⁶²Ni in the p3/2–f5/2–p1/2–g9/2 shell model with a contact force, spin 2

⁶²Ni is modelled as six neutrons outside an inert ⁵⁶Ni core, in the finite basis of the orbits 1p3/2, 0f5/2, 1p1/2 and 0g9/2 at ε = 0, 0.8, 1.1 and 3.5 MeV. They interact only through the contact force −C b³ δ(r₁ − r₂), for oscillator orbitals of length b, with C = 50 MeV. Bound E, the lowest of the 561 levels with spin I = 2 and either parity.

Bounds are rounded outwards (lower ones down, upper ones up). Gaps come from the printed numbers, and each set of other percentages is rounded to sum to 100%, counting any unlisted rest.

Some diagonal elements of the interaction V, in MeV:
p3/2–p3/2, J = 0, 2: −1.80, −0.36
p3/2–f5/2, J = 1…4: 0, −0.12, 0, −0.39
p3/2–p1/2, J = 1, 2: 0, −0.72
f5/2–f5/2, J = 0, 2, 4: −1.82, −0.42, −0.17
f5/2–p1/2, J = 2, 3: −0.41, 0
p1/2–p1/2, J = 0: −0.90
Between J = 0 pairs in p3/2, f5/2, p1/2, g9/2, V ≈ [−1.80, −0.84, −1.27, −1.01; −0.84, −1.82, −0.59, −1.96; −1.27, −0.59, −0.90, −0.71; −1.01, −1.96, −0.71, −2.39].

Average over all determinants of (p3/2)⁴ (f5/2)². Pair counts times means of the unrounded V are 6·(−0.60021) for p3/2–p3/2, 8·(−0.17114) for p3/2–f5/2 and 1·(−0.36480) for f5/2–f5/2. With Σε = 1.6, this centroid, taken without regard to spin, is −3.74.

H is the sum over 15 pairs of V + (ε₁ + ε₂)/5, whose lowest eigenvalues are at least −4.520 (J = 0⁺), −1.305 (J = 0⁺), −1.260 (J = 2⁺) and −0.448 (J = 2⁺). So E ≥ 15·(−4.520) ≥ −67.80. By Yang's bound one pair state holds at most 6·18/(2·22) = 27/11 pairs, so filling the multiplets gives E ≥ (27/11)·(−4.520) + (27/11)·(−1.305) + (111/11)·(−1.260) ≥ −27.02.

Minimizing ⟨H⟩ over two-body density matrices that obey necessary conditions gives a lower bound. Coupled to good angular momentum, the matrix has 65 entries, with ⟨I²⟩ = 6 (which fixes the spin only on average). D, Q and G require ⟨O†O⟩ ≥ 0 for O = aa, a†a† and a†a, and T1 and T2 require ⟨O†O + OO†⟩ ≥ 0 for a†a†a† and a†a†a, in blocks labelled by the rank and parity of O. Where a row's optimum clearly violates a block not yet imposed, one is named.
conditions | blocks, largest size | E ≥ | gap | violated eigenvalue | time
D | 13, 6 | −45.66 | 1925% | G(1⁺): −2.1 | 20 ms
DQ | 26, 6 | −45.65 | 1925% | G(1⁺): −2.0 | 30 ms
DG | 29, 9 | −8.73 | 141% | Q(0⁺): −0.23 | 40 ms
DQG | 42, 9 | −8.67 | 138% | T2(3/2⁻): −0.066 | 60 ms
+T1 | 63, 16 | −8.67 | 138% | T2(3/2⁻): −0.054 | 0.1 s
+T2 | 88, 50 | −8.49 | 129% | – | 0.8 s
From above, diagonalization in the better parity sector (2,846 states, 0.1 s) gives −5.81. So −8.49 ≤ E ≤ −5.81 MeV, with the lower bound from the +T2 row, whose own certificate isn't printed. Gaps to that upper bound are shares of 2.07 MeV, the trial state's gain below the centroid.

In the trial state, the DQG certificate's squares make up its gap of 2.86 MeV (G 97%, D 2%, Q 1%). Of its 16 G blocks, these matter most. Listed, from unrounded values, are the lowest eigenvalue at the DQ optimum, the MeV lost if the block is dropped, its squares' value in the trial state, and the main transitions in its leading square.
block | eigenvalue | loss | value | transitions
(1⁺) | −2.00 | 4.9 | 0.67 | 63% g9/2→g9/2, 26% f5/2→f5/2, 4% p1/2→p1/2
(3⁺) | −2.00 | 0.76 | 0.82 | 98% g9/2→g9/2
(2⁻) | −0.61 | 0.11 | 0.12 | 88% g9/2→f5/2, 12% f5/2→g9/2
(3⁻) | −0.44 | 0.054 | 0.10 | 57% g9/2→p3/2, 34% g9/2→f5/2, 6% f5/2→g9/2
(4⁻) | −0.44 | 0.031 | 0.13 | 36% g9/2→f5/2, 31% g9/2→p1/2, 23% g9/2→p3/2
(5⁻) | −0.44 | 0.020 | 0.07 | 63% g9/2→f5/2, 22% g9/2→p1/2, 9% f5/2→g9/2
(2⁺) | −2.00 | 0.014 | 0.84 | 56% p1/2→p3/2, 20% p3/2→p1/2, 13% f5/2→p1/2

The orbits' occupations (uncertified), and the number of pairs in the fullest J = 0 state:
optimum | p3/2 | f5/2 | p1/2 | g9/2 | pairs
DQ | 2.00 | 1.79 | 1.00 | 1.21 | 11.05
DQG | 2.84 | 1.83 | 0.83 | 0.50 | 1.95
+T1 | 2.84 | 1.83 | 0.83 | 0.50 | 1.95
+T2 | 2.79 | 1.85 | 0.83 | 0.53 | 1.96
diagonalization | 2.92 | 2.03 | 0.81 | 0.24 | 1.05

The lowest level of each of these spins, with the same H, has these two lower bounds and upper bound:
I | DQG | +T2 | E ≤
0 | −8.86 | −8.73 | −8.71
2 | −8.67 | −8.49 | −5.81
4 | −8.17 | −7.75 | −5.15
6 | −7.31 | −6.55 | −2.70
8 | −6.06 | −4.88 | −0.84
10 | −4.40 | −2.67 | −0.07
Above the I = 0 level, I = 2 lies at 0.22 to 2.92, I = 4 lies at 0.96 to 3.58 and I = 6 lies at 2.16 to 6.03 MeV, and I = 8 and 10 lie above it too. A mixture of the I = 0 and 10 trial states has the same ⟨I²⟩ as I = 2 and an energy of at most −8.23, so no further positivity condition could lift that spin's bound above that energy.